Free energy of the Blume–Capel model on the king's-move lattice with two types of bond

The infinite king's-move lattice has a site at each integer (x,y). Sites that differ by (1,0), (0,1) or (1,−1) share a bond of type 1, and those that differ by (1,1) share a bond of type 2. Each site has a spin σ = +1, 0 or −1. The Boltzmann weight has a factor (7/8)^(σᵢσⱼ) for each bond of type 1 and (2/3)^(σᵢσⱼ) for each bond of type 2. Z sums these weights on a box of N sites with free boundaries. Bound p = lim (ln Z)/N, which is −βf per site.

Bounds are rounded outwards (lower ones down, upper ones up). Gaps and percentages come from the printed numbers, unless stated otherwise.

The best product state found is uniform. Its mean log weight is zero, so its entropy gives p ≥ 1.0986 (Gibbs–Bogoliubov).

Order the sites by y, then x, and write the weight as a product of one factor W per site, which depends on that site and on a few earlier ones, its shield. Summing over the last site turns its W into a number R(shield), and so on backwards, so each site multiplies Z by between min R and max R. Moving a positive factor from some sites in one W to their translates in another leaves p unchanged, and can make R more even. Site 0 is the origin, and its shield is the first k of 1, 2, … = (−1,0), (1,−1), (0,−1), (−1,−1), (−2,0), (2,−1), (3,−1), (−3,0). Shield states are listed up to reversing all spins.

With nothing moved, only the sites that interact with site 0 matter.
W = (7/8)^(σ₀σ₁ + σ₀σ₂ + σ₀σ₃) · (2/3)^(σ₀σ₄). The 41 sums run from R(+0−0) = 3 = 3.000 to R(++++) = 0.447 + 1 + 2.239 = 3.686.
Hence, rounding outwards, 3.000 ≤ e^p ≤ 3.686, and 1.098 ≤ p ≤ 1.305.

At k = 4, move factors from 4 to 0; 1,3 to 0,2; 1,4 to 0,3 and 3,4 to 0,1.
W = (7/8)^(σ₀σ₁ + σ₀σ₂ + σ₀σ₃) · (2/3)^(σ₀σ₄) · (24/23)^(σ₀² − σ₄²) · (42/41)^(σ₀σ₂ − σ₁σ₃) · (43/42)^(σ₀σ₁ + σ₀σ₃ − σ₁σ₄ − σ₃σ₄). The 41 sums run from R(+−++) = 0.556 + 0.893 + 1.560 = 3.009 to R(++−+) = 0.612 + 0.982 + 1.714 = 3.308.
Hence, rounding outwards, 3.008 ≤ e^p ≤ 3.309, and 1.101 ≤ p ≤ 1.197.

At k = 5, move factors from 4 to 0; 1,4 to 0,3; 2,3 to 0,1; 2,4 to 0,5 and 3,4 to 0,1.
W = (7/8)^(σ₀σ₁ + σ₀σ₂ + σ₀σ₃) · (2/3)^(σ₀σ₄) · (21/20)^(σ₀² − σ₄²) · (35/34)^(σ₀σ₃ − σ₁σ₄) · (80/79)^(σ₀σ₁ − σ₂σ₃) · (30/29)^(σ₀σ₅ − σ₂σ₄) · (32/31)^(σ₀σ₁ − σ₃σ₄). The 122 sums run from R(+−−−−) = 1.6019 + 0.9066 + 0.5657 ≈ 3.074 to R(+−+−+) = 1.51978 + 0.99067 + 0.71196 ≈ 3.222.
Hence, rounding outwards, 3.074 ≤ e^p ≤ 3.223, and 1.122 ≤ p ≤ 1.171.

Next, arbitrary moved factors are optimized for each side separately, the lower one by a local search. The upper bound is then the Markov entropy decomposition, which replaces the entropy per site by that of a site given its shield. Gaps are relative to Δ = p − 1.0986, the gain over uniformly random states, which is 0.0462 at the midpoint of the best bounds.
k | shield states | p ≥ | p ≤ | gap/Δ | time
4 | 41 | 1.121 | 1.168 | 102% | 0.09 s
5 | 122 | 1.1406 | 1.1493 | 19% | 0.1 s
6 | 365 | 1.1423 | 1.1472 | 11% | 0.2 s
7 | 1,094 | 1.1437 | 1.1459 | 4.8% | 0.6 s
8 | 3,281 | 1.1441 | 1.1455 | 3.0% | 4 s

Adding (−2,0) at k = 5 divides the gap by 5.4, while adding (−3,0) at k = 8 removes 36% of it. The Bethe approximation, 1.1485, lies 6.5% of Δ above the best upper bound. At k = 6, the upper bound is 1.305 with nothing moved, 1.2497 with one-site factors, 1.1477 with pairs, 1.1473 with triples and 1.1472 with four-site factors, as with all factors. Leaving one site that doesn't interact with site 0 out of the k = 6 shield raises the unrounded upper bound by these shares of Δ: (−2,0) 44%, (2,−1) 4.6%.

The local distribution that attains the k = 8 upper bound has, uncertified, ⟨σᵢσⱼ⟩ = −0.048 on type 1, ⟨σᵢσⱼ⟩ = −0.188 on type 2 and ⟨σᵢ²⟩ = 0.697, against 0, 0 and 0.667 in the product state. With an added weight w^(σᵢ²) for each site, w = 10/11 gives p ≤ 1.0801 and w = 11/10 gives p ≤ 1.2129. As p is convex in ln w, with slope ⟨σᵢ²⟩, chords to p ≥ 1.1441 prove 0.671 ≤ ⟨σᵢ²⟩ ≤ 0.722, averaged over sites.